Testing seven moments of three qubits

X, Y, Z are Pauli matrices. Does any state have these means?
  (a) ⟨Z₃⟩ = −0.8, ⟨X₁X₂⟩ = 0.2, ⟨X₁X₃⟩ = −0.2, ⟨X₁Z₃⟩ = 0.1, ⟨X₂X₃⟩ = −0.3, ⟨X₁X₂X₃⟩ = 0.2, ⟨X₁X₂Z₃⟩ = −0.7
  (b) ⟨Z₃⟩ = −0.4, ⟨X₁X₂⟩ = 1, ⟨X₁X₃⟩ = 0.4, ⟨X₁Z₃⟩ = −0.3, ⟨X₂X₃⟩ = 0.3, ⟨X₁X₂X₃⟩ = 0.8, ⟨X₁X₂Z₃⟩ = −0.5
  (c) ⟨Z₃⟩ = −0.2, ⟨X₁X₂⟩ = −0.4, ⟨X₁X₃⟩ = 0.4, ⟨X₁Z₃⟩ = −0.2, ⟨X₂X₃⟩ = −0.8, ⟨X₁X₂X₃⟩ = 0, ⟨X₁X₂Z₃⟩ = 0.4
  (d) ⟨Z₃⟩ = 0, ⟨X₁X₂⟩ = 0.4, ⟨X₁X₃⟩ = 0.9, ⟨X₁Z₃⟩ = 0.2, ⟨X₂X₃⟩ = 0.4, ⟨X₁X₂X₃⟩ = −0.8, ⟨X₁X₂Z₃⟩ = −0.4

(a) For A = x₁ + x₂·X₁X₃ + x₃·X₂X₃ + x₄·X₁Z₃ + x₅·iX₂Y₃ with real x, every state has ⟨A†A⟩ = xᵀMx ≥ 0. Here Mᵢⱼ is the real part of ⟨Oᵢ†Oⱼ⟩, for the operators O in A:
  M₁₁ = 1; M₁₂ = ⟨X₁X₃⟩; M₁₃ = ⟨X₂X₃⟩; M₁₄ = ⟨X₁Z₃⟩; M₁₅ = 0
  M₂₂ = 1; M₂₃ = ⟨X₁X₂⟩; M₂₄ = 0; M₂₅ = −⟨X₁X₂Z₃⟩
  M₃₃ = 1; M₃₄ = 0; M₃₅ = −⟨Z₃⟩
  M₄₄ = 1; M₄₅ = ⟨X₁X₂X₃⟩
  M₅₅ = 1
With the given numbers, M = [[1, −0.2, −0.3, 0.1, 0], [−0.2, 1, 0.2, 0, 0.7], [−0.3, 0.2, 1, 0, 0.8], [0.1, 0, 0, 1, 0.2], [0, 0.7, 0.8, 0.2, 1]]. No principal 2 × 2 minor is negative. Completing squares,
  10xᵀMx = (1/10)(x₁ + 10x₄ + 2x₅)² + (1/10)(−2x₁ + 10x₂ + 2x₃ + 7x₅)² + (1/470)(12x₁ + 66x₃ + 47x₅)² + (1/18330)(−1007x₁ + 78x₃)² − (1799/39)x₁².

The squared forms are independent, so a negative coefficient makes xᵀMx negative for some x, and no state has these means. For example, A = 1 + 2X₁X₃ + 2X₂X₃ − 3iX₂Y₃ demands 18 + 4⟨X₁X₃⟩ + 4⟨X₂X₃⟩ + 8⟨X₁X₂⟩ + 12⟨X₁X₂Z₃⟩ + 12⟨Z₃⟩ ≥ 0, but 18 + 4·(−0.2) + 4·(−0.3) + 8·0.2 + 12·(−0.7) + 12·(−0.8) = −0.4.

(b) With the given numbers, M = [[1, 0.4, 0.3, −0.3, 0], [0.4, 1, 1, 0, 0.5], [0.3, 1, 1, 0, 0.4], [−0.3, 0, 0, 1, 0.8], [0, 0.5, 0.4, 0.8, 1]]. Completing squares,
  10xᵀMx = (1/10)(−3x₁ + 10x₄ + 8x₅)² + (1/10)(4x₁ + 10x₂ + 10x₃ + 5x₅)² + (1/110)(4x₁ − 10x₃ + 11x₅)² + (1/88990)(809x₁ − 70x₃)² − (780/809)x₃².

No state has these means: A = 4X₁X₃ − 3X₂X₃ + X₁Z₃ − iX₂Y₃ demands 27 − 24⟨X₁X₂⟩ + 8⟨X₁X₂Z₃⟩ − 6⟨Z₃⟩ − 2⟨X₁X₂X₃⟩ ≥ 0, but 27 − 24 + 8·(−0.5) − 6·(−0.4) − 2·0.8 = −0.2.

(c) With the given numbers, M = [[1, 0.4, −0.8, −0.2, 0], [0.4, 1, −0.4, 0, −0.4], [−0.8, −0.4, 1, 0, 0.2], [−0.2, 0, 0, 1, 0], [0, −0.4, 0.2, 0, 1]]. Completing squares,
  5xᵀMx = (1/5)(−x₁ + 5x₄)² + (1/5)(−2x₂ + x₃ + 5x₅)² + (2/15)(−5x₁ − 2x₂ + 6x₃)² + (2/165)(11x₁ + 5x₂)² + (37/11)x₂².

No square has a negative coefficient, which proves nothing by itself. But the means are those of |↑↑↑⟩ + 2|↑↑↓⟩ − |↑↓↑⟩ − |↑↓↓⟩ + |↓↑↑⟩ + |↓↓↑⟩ − |↓↓↓⟩ (with Z = 1 on ↑), of squared norm 10.

(d) With the given numbers, M = [[1, 0.9, 0.4, 0.2, 0], [0.9, 1, 0.4, 0, 0.4], [0.4, 0.4, 1, 0, 0], [0.2, 0, 0, 1, −0.8], [0, 0.4, 0, −0.8, 1]]. Completing squares,
  10xᵀMx = (2/5)(2x₁ + 2x₂ + 5x₃)² + (2/5)(x₁ + 5x₄ − 4x₅)² + (2/45)(4x₁ + 10x₂ + 9x₅)² + (1/8010)(253x₁ + 178x₂)² − (125/178)x₁².

No state has these means: A = 3 − 4X₁X₃ + 2X₁Z₃ + 3iX₂Y₃ demands 38 − 24⟨X₁X₃⟩ + 12⟨X₁Z₃⟩ + 24⟨X₁X₂Z₃⟩ + 12⟨X₁X₂X₃⟩ ≥ 0, but 38 − 24·0.9 + 12·0.2 + 24·(−0.4) + 12·(−0.8) = −0.4.